# A lower bound from separate bonds, with squares for the couplings between them: two C–H σ bonds and one lone pair of ethyl formate

Ethyl formate (C₃H₆O₂, SMILES CCOC=O, with its heavy atoms numbered from the left). Bond lengths in Å: C2–H9, C2–H10 1.09. We keep 6 electrons in 5 atom-centred combinations of RHF/6-31G orbitals, and freeze the other 34. They are 1 = sp(O3), 2 = sp(C2→H10), 3 = s(H10), 4 = sp(C2→H9), 5 = s(H9). Only the Coulomb integrals (pp|qq) and the larger exchange integrals (pq|pq) are kept, and the mean field of the others is included in h.

H = Σ h_pq E_pq + ½ Σ (pq|rs) (E_pq E_rs − δ_qr E_ps), where E_pq = a†_p↑ a_q↑ + a†_p↓ a_q↓. It is defined by these rounded integrals, in units of 5 millihartree, with h_pq = h_qp and (pq|rs) = (qp|rs) = (rs|pq). Any others are zero.
h11 = −548, h22 = −528, h33 = −392, h44 = −532, h55 = −403, h12 = 14, h13 = −6, h14 = −11, h23 = −81, h24 = −11, h25 = −10, h34 = −10, h35 = −13, h45 = −81
(11|11) = 180, (11|22) = 59, (11|33) = 43, (11|44) = 61, (11|55) = 49, (22|22) = 161, (22|33) = 99, (22|44) = 132, (22|55) = 75, (33|33) = 164, (33|44) = 75, (33|55) = 52, (44|44) = 162, (44|55) = 99, (55|55) = 164
(24|24) = 14

Proved bounds are rounded outwards, the gaps between them come from the printed numbers, and a number after “at most” is rounded up. Means, estimates and other approximate numbers below are rounded one at a time, so a list of them can miss its exact total in the last digit, and one that shows as zero may just be small. The bounds and gains that are used to compare choices come from unrounded coefficients, so a proof with rounded ones can differ from them. Choices that are combined are tuned again together, so their gains do not simply add.

The aim is to bound the lowest energy E of 6 electrons from below, while solving nothing larger than two orbitals. Write E12 for E_pq with p = 1 and q = 2, n1 = E11, T12 = E12 + E21, d1 = n1 (n1 − 1)/2 for double occupation, and |X|² = X†X.

An exchange integral K = (pq|pq) contributes −½ K n_p n_q − 2K S_p·S_q + K P_pq to H, where S_p is the spin in orbital p and P_pq = (E_pq² + E_qp²)/2 moves a pair. Between fragments, count its first term as part of the Coulomb repulsion.

## Choosing the fragments

Keep together pairs of orbitals that form bonds in the Hartree–Fock state, and give each fragment the number of electrons that it has there, rounded:
A: orbital 1, with two electrons
B: orbitals 2 and 3, joined by h23 = −81, with two electrons
C: orbitals 4 and 5, joined by h45 = −81, with two electrons
Solving each bond in the mean field of the rest gives occupations near m = (2, 1.1, 0.9, 1.1, 0.9). The potential that these put on each orbital from the other fragments is (214.8, 323, 215.3, 327, 227.3). Measure each fragment's excess of electrons Q, and each bond's dipole D, from them:
QA = n1 − 2, QB = n2 + n3 − 2, QC = n4 + n5 − 2
DB = (n2 − n3)/2 − 0.1, DC = (n4 − n5)/2 − 0.1

Then, with the mean field's double counting as the constant,
H = −771.47 + HA + HB + HC + W + 14 T12 − 6 T13 − 11 T14 − 11 T24 − 10 T25 − 10 T34 − 13 T35 − 28 S2·S4 + 14 P24
HA = −333.2 n1 + 180 d1
HB = −205 n2 − 176.7 n3 + 161 d2 + 164 d3 + 99 n2 n3 − 81 T23
HC = −205 n4 − 175.7 n5 + 162 d4 + 164 d5 + 99 n4 n5 − 81 T45
W = 51 QA QB + 55 QA QC + 16 QA DB + 12 QA DC + 81.75 QB QC + 36.5 QB DC + 36.5 QC DB + 27 DB DC

## A trial state

Each bond's lowest singlet comes from a 3 × 3 matrix. With the electrons created in the order of their orbitals, up before down, the fragments' states are close to
φA = |2⟩, with ⟨HA⟩ ≈ −486.40
φB = 48|20⟩ + 50|↑↓⟩ − 50|↓↑⟩ + 36|02⟩, with ⟨HB⟩ ≈ −417.84 and ⟨DB²⟩ ≈ 0.41
φC = 48|20⟩ + 50|↑↓⟩ − 50|↓↑⟩ + 35|02⟩, with ⟨HC⟩ ≈ −416.70 and ⟨DC²⟩ ≈ 0.40
From the unrounded means, their product Φ has an energy of about −2092.40. Mixing in a little of what the couplings do to it, in amounts that are tuned numerically with the whole of H, gives
ψ = (1 − 0.06 DB DC − 0.06 E21 + 0.03 E31 + 0.02 E34 + 0.02 E35 + 0.04 E41 − 0.01 E51 + 0.02 E52 + 0.02 E53) Φ
and summing exactly over its determinants shows that E ≤ −2094.77.

## A first bound

Each T lies between −2 and 2, so the hops between fragments contribute at least −150. Each P_pq − 2 S_p·S_q is at least −1, as its two parts act on different occupations, so the exchange contributes at least −14. W has only cross terms, and since 2xy ≥ −x² − y², it becomes a sum of squares once enough of each Q² and D² is added. What is added is subtracted from that fragment's Hamiltonian. The amounts are tuned numerically. A Q² costs nothing so long as the fragment still prefers its own number of electrons, but a D² costs its mean value, so the tuning keeps those small.

Completing squares exactly, with the last Q eliminated, confirms that
W + 69.8 QA² + 100.3 QB² + 100.1 QC² + 19.1 DB² + 19.2 DC² ≥ 0.
Subtract from each fragment's Hamiltonian all the terms that were added for it to complete squares, and also μQ, with μ = −11, which changes nothing as the Q add up to zero. Its lowest levels with each number of electrons, rounded down, are then these.

| fragment | 0 | 1 | 2 | 3 | 4 |
| --- | --- | --- | --- | --- | --- |
| A | −301.20 | −414.00 | −486.40 | none | none |
| B | −423.40 | −389.04 | −425.78 | −388.48 | −421.80 |
| C | −422.60 | −388.44 | −424.66 | −386.30 | −418.00 |

Adding the lowest of each gives E ≥ −771.47 − 150 − 14 − 486.4 − 425.78 − 424.66 = −2272.31.

The lower bound is at most 177.54 below the upper bound. Evaluating each nonnegative part in ψ shows where that slack lies.

| part | slack |
| --- | --- |
| the bound on the hops | 145.34 |
| the bound on the exchange | 14.02 |
| the quadratic form | 16.24 |
| fragment A, above its lowest level | 0.71 |
| fragment B, above its lowest level | 0.65 |
| fragment C, above its lowest level | 0.57 |
| rounding of the total and of the rows above | 0.01 |

## What to improve

The couplings lower the energy from Φ to ψ by only about 2.37, as they act at second order, while this bound pays for them at first order. The cure is to use squares whose large part gives zero on Φ.

For the hops, it may help to use each bond's bonding and antibonding orbitals, which are nearly full and nearly empty unless the bond is stretched. Name them after the bond, with a star for antibonding. Before normalizing, simple ones are
B = (1, 1) and B* = (1, −1) on orbitals 2 and 3, with ⟨nB*⟩ ≈ 0.02 in φB
C = (1, 1) and C* = (1, −1) on orbitals 4 and 5, with ⟨nC*⟩ ≈ 0.03 in φC
Between the normalized orbitals, the hops are
(8/√2) T(1, B) + (20/√2) T(1, B*) − (11/√2) T(1, C) − (11/√2) T(1, C*) − 22 T(B, C) + T(B, C*) + T(B*, C) − 2 T(B*, C*)

With the best coefficients, better squares would gain this much (computed, not proved).

| better squares for | gain |
| --- | --- |
| the hops as they stand | 97.52 |
| the hops in terms of bonding and antibonding orbitals | 141.38 |
| the exchange | 11.05 |
| the dipoles | 14.93 |

Combined with the exchange and the dipoles, the two ways of treating the hops would gain about 131.19 and 169.36 in all, when tuned together. Treat the hops in terms of bonding and antibonding orbitals, the exchange and the dipoles.

Besides rounding, two things can make a proof fall short: its tuning leaves safety margins, and it doesn't split a coupling between two fragments if either unrounded part would be under a fifth of it.

## Squares for the hops that Pauli's principle blocks

A hop τ T between two nearly full orbitals p and q can hardly act. Summing over spin, |α a_p† − τ a_q†|²/α = τ T_pq + α (2 − n_p) + (τ²/α)(2 − n_q), in which both new terms nearly vanish on Φ. Between two nearly empty orbitals, use |α a_p + τ a_q|²/α in the same way. With α tuned, and rounding up,
(8/√2) T(1, B) + 8.58(2 − n1) + 3.73(2 − nB) ≥ 0
−(11/√2) T(1, C) + 12(2 − n1) + 5.05(2 − nC) ≥ 0
−22 T(B, C) + 22.3(2 − nB) + 21.71(2 − nC) ≥ 0
−2 T(B*, C*) + 2 nB* + 2 nC* ≥ 0

## Squares for the charge transfer

Let [Q > 0] and [Q < 0] project on too many and too few electrons in the fragment of orbital p. Removing an electron from p either starts from Q > 0 or ends at Q < 0, so, summing over spin,
|α a_p [Q > 0] + τ a_q|²/α + |α′ a_p† [Q < 0] − τ a_q†|²/α′ = τ T_pq + α n_p [Q > 0] + (τ²/α) n_q + α′ (2 − n_p) [Q < 0] + (τ²/α′)(2 − n_q).
The terms with α and α′ act only on ionized fragments, whose levels have room to come down. A hop's coefficient can be split into a part τ for each of its ends, to use the room in both fragments. With tuned values, and rounding up,
(15/√2) T(1, B*) + 89(2 − n1) [QA < 0] + 1.27(2 − nB*) ≥ 0
(5/√2) T(1, B*) + 33 nB* [QB > 0] + 0.38 n1 + 6.9(2 − nB*) [QB < 0] + 1.82(2 − n1) ≥ 0
−(6/√2) T(1, C*) + 35(2 − n1) [QA < 0] + 0.52(2 − nC*) ≥ 0
−(5/√2) T(1, C*) + 33 nC* [QC > 0] + 0.38 n1 + 6.8(2 − nC*) [QC < 0] + 1.84(2 − n1) ≥ 0
T(B, C*) + 1.5 nB [QB > 0] + 0.67 nC* + 18(2 − nB) [QB < 0] + 0.06(2 − nC*) ≥ 0
T(B*, C) + 1.5 nC [QC > 0] + 0.67 nB* + 18(2 − nC) [QC < 0] + 0.06(2 − nB*) ≥ 0

## Squares for the exchange

The spin S_p of one orbital in a bond turns the bond's singlet into its triplet. So does the anti-Hermitian spin current S_pq − S_qp, where S_pq = ½ a_p† σ a_q with σ the Pauli matrices. A combination Y of the two annihilates the singlet if, apart from its sign, the current's coefficient is the covalent amplitude divided by the sum of the ionic ones. Rounding that gives
Y2 = S2 − 0.6(S23 − S32)
Y4 = S4 − 0.6(S45 − S54)

For a spin S_r in another fragment, summing over components, |α Y_p + ½ τ S_r|²/α = τ S_p·S_r + α |Y_p|² + (τ²/4α) S_r², and α can grow until an excited level of p's fragment comes down to its ground state. With tuned values, and rounding up,
−14 S2·S4 + 57|Y2|² + 0.86 S4² ≥ 0
−14 S2·S4 + 55|Y4|² + 0.9 S2² ≥ 0

Removing a pair from orbital p, with b_p = a_p↓ a_p↑, either starts from Q > 0 in its fragment or ends at Q < −1. With brackets for the projectors on these, and e_p = 1 − n_p + d_p for an empty orbital, the squares |α b_p [Q > 0] + τ b_q|²/α + |α′ b_p† [Q < −1] + τ b_q†|²/α′ give, after rounding up,
7 P24 + 29 d2 [QB > 0] + 1.69 d4 + 85 e2 [QB < −1] + 0.58 e4 ≥ 0
7 P24 + 29 d4 [QC > 0] + 1.69 d2 + 83 e4 [QC < −1] + 0.6 e2 ≥ 0

## Squares for the dispersion

Give half of each product of two dipoles to each of its bonds. The terms of W with a dipole are then Σ D V, where the fields are
VB = 16 QA + 36.5 QC + 13.5 DC
VC = 12 QA + 36.5 QB + 13.5 DB
D doesn't vanish on a bond's state φ, but the anti-Hermitian current E_pq − E_qp excites φ in nearly the same way. So R = D + y (E_pq − E_qp) nearly annihilates it, when y minimizes the length of Rφ:
RB = DB − 0.41(E23 − E32), with ⟨|RB|²⟩ ≈ 0.001 in φB
RC = DC − 0.41(E45 − E54), with ⟨|RC|²⟩ ≈ 0.001 in φC
The current drops out of the cross term of the square w |R + V/2w|² = w |R|² + D V + V²/4w, because it commutes with V. That replaces D V by −V²/4w, a polarization energy, and subtracts w |R|² from the bond's Hamiltonian. So w can grow until that brings one of the bond's other levels down to φ. Tuning all the coefficients together gives w = 53.8 for B and w = 52.5 for C. What is left of W is its terms with two Q, which we call W′.

## The improved bound

Completing squares exactly, with the last Q eliminated, confirms that
W′ − VB²/215.2 − VC²/210 + 4.5 QA² + 57.3 QB² + 57.6 QC² + 1.5 DB² + 1.4 DC² ≥ 0.
Subtract from each fragment's Hamiltonian all the terms that were added for it to complete squares, and also μQ, with μ = 1, which changes nothing as the Q add up to zero. Its lowest levels with each number of electrons, rounded down, are then these.

| fragment | 0 | 1 | 2 | 3 | 4 |
| --- | --- | --- | --- | --- | --- |
| A | −312.48 | −485.70 | −487.92 | none | none |
| B | −417.88 | −420.86 | −423.17 | −421.04 | −379.19 |
| C | −416.80 | −418.76 | −420.57 | −418.57 | −377.37 |

Adding the lowest of each gives E ≥ −771.47 − 487.92 − 423.17 − 420.57 = −2103.13.

The lower bound is at most 8.36 below the upper bound. Evaluating each nonnegative part in ψ shows where that slack lies.

| part | slack |
| --- | --- |
| the squares for T(1, B) | 0.27 |
| the squares for T(1, B*) | 1.00 |
| the squares for T(1, C) | 0.36 |
| the squares for T(1, C*) | 1.23 |
| the squares for T(B, C) | 0.90 |
| the squares for T(B, C*) | 0.10 |
| the squares for T(B*, C) | 0.08 |
| the squares for T(B*, C*) | 0.16 |
| the squares for S2·S4 | 0.90 |
| the squares for P24 | 1.29 |
| the square with RB | 0.21 |
| the square with RC | 0.26 |
| the quadratic form | 0.57 |
| fragment A, above its lowest level | 0.02 |
| fragment B, above its lowest level | 0.53 |
| fragment C, above its lowest level | 0.46 |
| rounding of the total and of the rows above | 0.02 |

## Result

So −2103.13 ≤ E ≤ −2094.77 is proved for this Hamiltonian. The window is 8.36 wide (about 42 millihartree). Diagonalizing in floating point gives E ≈ −2095.15, which isn't part of the proof.

# The same method for two C–H σ bonds and one lone pair of ethyl formate with its C2–O3 bond stretched to 2.85 Å

Ethyl formate (C₃H₆O₂, SMILES CCOC=O, with its heavy atoms numbered from the left), with its C2–O3 bond stretched from 1.43 to 2.85 Å. Bond lengths in Å: C2–H9, C2–H10 1.09. We keep 6 electrons in 5 atom-centred combinations of RHF/6-31G orbitals, and freeze the other 34. They are 1 = sp(O3), 2 = sp(C2→H10), 3 = s(H10), 4 = sp(C2→H9), 5 = s(H9). Only the Coulomb integrals (pp|qq) and the larger exchange integrals (pq|pq) are kept, and the mean field of the others is included in h. Off-diagonal elements of h that are smaller than 20 millihartree are dropped.

H = Σ h_pq E_pq + ½ Σ (pq|rs) (E_pq E_rs − δ_qr E_ps), where E_pq = a†_p↑ a_q↑ + a†_p↓ a_q↓. It is defined by these rounded integrals, in units of 5 millihartree, with h_pq = h_qp and (pq|rs) = (qp|rs) = (rs|pq). Any others are zero.
h11 = −481, h22 = −516, h33 = −384, h44 = −518, h55 = −390, h23 = −80, h24 = −16, h25 = −10, h34 = −10, h35 = −13, h45 = −80
(11|11) = 168, (11|22) = 39, (11|33) = 32, (11|44) = 40, (11|55) = 34, (22|22) = 162, (22|33) = 99, (22|44) = 129, (22|55) = 74, (33|33) = 165, (33|44) = 74, (33|55) = 52, (44|44) = 162, (44|55) = 99, (55|55) = 165
(24|24) = 13

The aim is to bound the lowest energy E of 6 electrons from below, while solving nothing larger than two orbitals.

## Choosing the fragments

Keep together pairs of orbitals that form bonds in the Hartree–Fock state, and give each fragment the number of electrons that it has there, rounded:
A: orbital 1, with two electrons
B: orbitals 2 and 3, joined by h23 = −80, with two electrons
C: orbitals 4 and 5, joined by h45 = −80, with two electrons
Solving each bond in the mean field of the rest gives occupations near m = (2, 1.2, 0.8, 1.2, 0.8). The potential that these put on each orbital from the other fragments is (147.6, 284.2, 194.4, 286.2, 198.4). Measure each fragment's excess of electrons Q, and each bond's dipole D, from them:
QA = n1 − 2, QB = n2 + n3 − 2, QC = n4 + n5 − 2
DB = (n2 − n3)/2 − 0.2, DC = (n4 − n5)/2 − 0.2

Then, with the mean field's double counting as the constant,
H = −646.96 + HA + HB + HC + W − 16 T24 − 10 T25 − 10 T34 − 13 T35 − 26 S2·S4 + 13 P24
HA = −333.4 n1 + 168 d1
HB = −231.8 n2 − 189.6 n3 + 162 d2 + 165 d3 + 99 n2 n3 − 80 T23
HC = −231.8 n4 − 191.6 n5 + 162 d4 + 165 d5 + 99 n4 n5 − 80 T45
W = 35.5 QA QB + 37 QA QC + 7 QA DB + 6 QA DC + 80.625 QB QC + 35.25 QB DC + 35.25 QC DB + 26.5 DB DC

## A trial state

Each bond's lowest singlet comes from a 3 × 3 matrix. With the electrons created in the order of their orbitals, up before down, the fragments' states are close to
φA = |2⟩, with ⟨HA⟩ ≈ −498.80
φB = 50|20⟩ + 48|↑↓⟩ − 48|↓↑⟩ + 32|02⟩, with ⟨HB⟩ ≈ −457.27 and ⟨DB²⟩ ≈ 0.40
φC = 50|20⟩ + 49|↑↓⟩ − 49|↓↑⟩ + 33|02⟩, with ⟨HC⟩ ≈ −458.92 and ⟨DC²⟩ ≈ 0.40
From the unrounded means, their product Φ has an energy of about −2061.93. Mixing in a little of what the couplings do to it, in amounts that are tuned numerically with the whole of H, gives
ψ = (1 − 0.06 DB DC + 0.02 E24 + 0.02 E34 + 0.02 E35 + 0.02 E42 + 0.02 E43 + 0.02 E52 + 0.02 E53) Φ
and summing exactly over its determinants shows that E ≤ −2062.21.

## A first bound

Each T lies between −2 and 2, so the hops between fragments contribute at least −98. Each P_pq − 2 S_p·S_q is at least −1, as its two parts act on different occupations, so the exchange contributes at least −13.

Completing squares exactly, with the last Q eliminated, confirms that
W + 0.1 QA² + 100.3 QB² + 99.7 QC² + 18.5 DB² + 18.5 DC² ≥ 0.
Subtract from each fragment's Hamiltonian all the terms that were added for it to complete squares, and also μQ, with μ = −30, which changes nothing as the Q add up to zero. Its lowest levels with each number of electrons, rounded down, are then these.

| fragment | 0 | 1 | 2 | 3 | 4 |
| --- | --- | --- | --- | --- | --- |
| A | −60.40 | −363.50 | −498.80 | none | none |
| B | −461.94 | −428.24 | −464.84 | −428.47 | −461.74 |
| C | −459.54 | −428.43 | −466.51 | −430.65 | −463.34 |

Adding the lowest of each gives E ≥ −646.96 − 98 − 13 − 498.8 − 464.84 − 466.51 = −2188.11.

The lower bound is at most 125.90 below the upper bound.

| part | slack |
| --- | --- |
| the bound on the hops | 97.93 |
| the bound on the exchange | 13.00 |
| the quadratic form | 14.38 |
| fragment A, above its lowest level | 0.00 |
| fragment B, above its lowest level | 0.29 |
| fragment C, above its lowest level | 0.30 |

## What to improve

The couplings lower the energy from Φ to ψ by only about 0.28, as they act at second order, while this bound pays for them at first order.

For the hops, it may help to use each bond's bonding and antibonding orbitals, which are nearly full and nearly empty unless the bond is stretched. Before normalizing, simple ones are
B = (4, 3) and B* = (3, −4) on orbitals 2 and 3, with ⟨nB*⟩ ≈ 0.02 in φB
C = (4, 3) and C* = (3, −4) on orbitals 4 and 5, with ⟨nC*⟩ ≈ 0.02 in φC
Between the normalized orbitals, the hops are
−24.52 T(B, C) + 1.36 T(B, C*) + 1.36 T(B*, C) − 4.48 T(B*, C*)

With the best coefficients, better squares would gain this much (computed, not proved).

| better squares for | gain |
| --- | --- |
| the hops as they stand | 43.26 |
| the hops in terms of bonding and antibonding orbitals | 95.38 |
| the exchange | 10.54 |
| the dipoles | 14.17 |

Combined with the exchange and the dipoles, the two ways of treating the hops would gain about 75.59 and 120.93 in all, when tuned together. Treat the hops in terms of bonding and antibonding orbitals, the exchange and the dipoles.

## Squares for the hops that Pauli's principle blocks

With α tuned, and rounding up,
−24.52 T(B, C) + 24.6(2 − nB) + 24.45(2 − nC) ≥ 0
−4.48 T(B*, C*) + 4.51 nB* + 4.46 nC* ≥ 0

## Squares for the charge transfer

With tuned values, and rounding up,
1.36 T(B, C*) + 33 nC* [QC > 0] + 0.06 nB + 6.3(2 − nC*) [QC < 0] + 0.3(2 − nB) ≥ 0
1.36 T(B*, C) + 31 nB* [QB > 0] + 0.06 nC + 5.8(2 − nB*) [QB < 0] + 0.32(2 − nC) ≥ 0

## Squares for the exchange

The spin S_p of one orbital in a bond turns the bond's singlet into its triplet. So does the anti-Hermitian spin current S_pq − S_qp, where S_pq = ½ a_p† σ a_q with σ the Pauli matrices. A combination Y of the two annihilates the singlet if, apart from its sign, the current's coefficient is the covalent amplitude divided by the sum of the ionic ones. Rounding that gives
Y2 = S2 − 0.59(S23 − S32)
Y4 = S4 − 0.59(S45 − S54)

With tuned values, and rounding up,
−13 S2·S4 + 49|Y2|² + 0.87 S4² ≥ 0
−13 S2·S4 + 49|Y4|² + 0.87 S2² ≥ 0

Removing a pair from orbital p, with b_p = a_p↓ a_p↑, either starts from Q > 0 in its fragment or ends at Q < −1. With brackets for the projectors on these, and e_p = 1 − n_p + d_p for an empty orbital, the squares |α b_p [Q > 0] + τ b_q|²/α + |α′ b_p† [Q < −1] + τ b_q†|²/α′ give
7 P24 + 61 d2 [QB > 0] + 0.81 d4 + 60 e2 [QB < −1] + 0.82 e4 ≥ 0
6 P24 + 57 d4 [QC > 0] + 0.64 d2 + 54 e4 [QC < −1] + 0.67 e2 ≥ 0

## Squares for the dispersion

The terms of W with a dipole are then Σ D V, where the fields are
VB = 7 QA + 35.25 QC + 13.25 DC
VC = 6 QA + 35.25 QB + 13.25 DB
D doesn't vanish on a bond's state φ, but the anti-Hermitian current E_pq − E_qp excites φ in nearly the same way. So R = D + y (E_pq − E_qp) nearly annihilates it, when y minimizes the length of Rφ:
RB = DB − 0.41(E23 − E32), with ⟨|RB|²⟩ ≈ 0.001 in φB
RC = DC − 0.41(E45 − E54), with ⟨|RC|²⟩ ≈ 0.002 in φC
Tuning all the coefficients together gives w = 47.7 for B and w = 46 for C.

## The improved bound

Completing squares exactly, with the last Q eliminated, confirms that
W′ − VB²/190.8 − VC²/184 + 0.1 QA² + 61.4 QB² + 63.1 QC² + 1.4 DB² + 1.4 DC² ≥ 0.
Subtract from each fragment's Hamiltonian all the terms that were added for it to complete squares, and also μQ, with μ = −44, which changes nothing as the Q add up to zero. Its lowest levels with each number of electrons, rounded down, are then these.

| fragment | 0 | 1 | 2 | 3 | 4 |
| --- | --- | --- | --- | --- | --- |
| A | −88.40 | −377.50 | −498.80 | none | none |
| B | −457.64 | −456.58 | −459.81 | −457.53 | −412.15 |
| C | −459.26 | −459.42 | −461.60 | −459.92 | −422.95 |

Adding the lowest of each gives E ≥ −646.96 − 498.8 − 459.81 − 461.6 = −2067.17.

The lower bound is at most 4.96 below the upper bound.

| part | slack |
| --- | --- |
| the squares for T(B, C) | 1.09 |
| the squares for T(B, C*) | 0.11 |
| the squares for T(B*, C) | 0.07 |
| the squares for T(B*, C*) | 0.18 |
| the squares for S2·S4 | 0.76 |
| the squares for P24 | 0.64 |
| the square with RB | 0.24 |
| the square with RC | 0.27 |
| the quadratic form | 0.38 |
| fragment A, above its lowest level | 0.00 |
| fragment B, above its lowest level | 0.62 |
| fragment C, above its lowest level | 0.59 |
| rounding of the total and of the rows above | 0.01 |

## Result

So −2067.17 ≤ E ≤ −2062.21 is proved for this Hamiltonian. The window is 4.96 wide (about 25 millihartree). Diagonalizing in floating point gives E ≈ −2062.47, which isn't part of the proof.